Is (t, t, π⁻) bound?

With rounded mass ratios and Coulomb forces alone, (t, t, π⁻) has masses 20, 20 and 1 and charges 1, 1 and −1. In the 3D continuum (ħ = 1),
H = p₁²/40 + p₂²/40 + p₃²/2 + 1/r₁₂ − 1/r₁₃ − 1/r₂₃.
E is the bottom of the spectrum at zero total momentum, with no exchange symmetry imposed.

Final and intermediate bounds are rounded outwards (lower ones down, upper ones up), with their coefficients rounded in the safe direction and the limit on ε down. Percentages come from the printed numbers.

1. The threshold. The atom 13 has reduced mass 20/21 and energy −10/21, so binding means E < −10/21 ≈ −0.47619.

2. One exponential. Any state's mean energy bounds E from above. Put r₁₂ = x + y, r₁₃ = x + z, r₂₃ = y + z, with volume r₁₂r₁₃r₂₃ dx dy dz. For the weight exp(−αx − βy − γz), let Π = αβγ. In units of 1/Π³, the overlap (the integral of 1) is 2(α + β + γ)(αβ + αγ + βγ) − 4Π, and the integral of 1/r₁₂ is 2α²β² + (α + β + γ)Π. By parts, ψ = e^(−F) has ⟨p²⟩ = ⟨∇²F⟩/2. Between two exponentials with exponents a, b and a′, b′ at a particle, its p² gives (a + b)(a′ + b′) − (ab′ + a′b)(1 − cos θ), with θ the angle there, and the integral of 1 − cos θ₁ is 4α²(β + γ). Take ψ = exp(−r₁₂/2 − 13r₁₃/2).
ψ² has (α, β, γ) = (14, 1, 13), Π = 182 and overlap 2·28·209 − 4·182 = 10976. 1/r₁₂ gives 2·14² + 5096 = 5488, 1/r₁₃ gives 2·182² + 5096 = 71344 and 1/r₂₃ gives 2·13² + 5096 = 5434.
Then p₁² gives (1/2)·5488 + (13/2)·71344 = 466480, p₂² gives (1/2)·5488 = 2744 and p₃² gives (13/2)·71344 = 463736. The kinetic energy is 0.025·466480 + 0.025·2744 + (1/2)·463736 = 243598.6 and the net attraction is −5488 + 71344 + 5434 = 71290.
Multiplying the exponents by λ gives ⟨H⟩ ≤ 22.1938λ² − 6.49508λ. At λ ≈ 0.1463, E ≤ −6.49508²/(4·22.1938) ≤ −0.47520. That is 0.21% above −10/21.

3. Two exponentials. Take ψ = φ + χ, with φ = exp(−r₁₂ − 9r₁₃ − 2r₂₃) and χ = exp(−r₁₂ − 2r₁₃ − 9r₂₃).
φ² has (α, β, γ) = (20, 6, 22), Π = 2640 and overlap 2·48·692 − 4·2640 = 55872. 1/r₁₂ gives 2·120² + 126720 = 155520, 1/r₁₃ gives 2·440² + 126720 = 513920 and 1/r₂₃ gives 2·132² + 126720 = 161568.
Then p₁² gives 155520 + 9·513920 = 4780800, p₂² gives 155520 + 2·161568 = 478656 and p₃² gives 9·513920 + 2·161568 = 4948416. The kinetic energy is 0.025·4780800 + 0.025·478656 + (1/2)·4948416 = 2605694.4 and the net attraction is −155520 + 513920 + 161568 = 519968.
φχ has (α, β, γ) = (13, 13, 22), Π = 3718 and overlap 2·48·741 − 4·3718 = 56264. 1/r₁₂ gives 2·169² + 178464 = 235586, 1/r₁₃ gives 2·286² + 178464 = 342056 and 1/r₂₃ gives 2·286² + 178464 = 342056. The three 1 − cos θ give 23660, 23660 and 50336.
Then p₁² gives 30·56264 − 11·23660 = 1427660, p₂² gives 30·56264 − 11·23660 = 1427660 and p₃² gives 121·56264 − 85·50336 = 2529384. The kinetic energy is 0.025·1427660 + 0.025·1427660 + (1/2)·2529384 = 1336075 and the net attraction is −235586 + 342056 + 342056 = 448526.
χ² mirrors φ², so φχ counts with the relative weight (120/169)³ ≈ 0.3580005. The sums are about 76014.54 for the norm, 3084010 for the kinetic energy and 680540.5 for the attraction.
Multiplying the exponents by λ gives ⟨H⟩ ≤ 40.5714λ² − 8.95276λ. At λ ≈ 0.1103, E ≤ −8.95276²/(4·40.5714) ≤ −0.49389.

Result: E ≤ −0.49389. The system is bound by at least 0.49389 − 10/21 ≥ 0.01769, or about 3.7% of the atom's binding energy, which step 2's state missed. A large basis gives −0.53493 (uncertified), so the proof finds about 30% of the binding.
Step 3's state has ⟨1/r₁₂⟩ ≤ 0.349, ⟨1/r₁₃⟩ ≈ 0.668 and ⟨1/r₂₃⟩ ≈ 0.668. So it stays below −10/21 while the coefficient of 1/r₁₂ is under 1 + 0.01769/0.349 ≥ 1.050. Its symmetry also makes ⟨H⟩ the same for the inverse masses 0.05 ± ε, whose threshold is −(1/2)/(1.05 − ε). Since 1.05 − (1/2)/0.49389 > 0.037, those bind for all ε ≤ 0.037.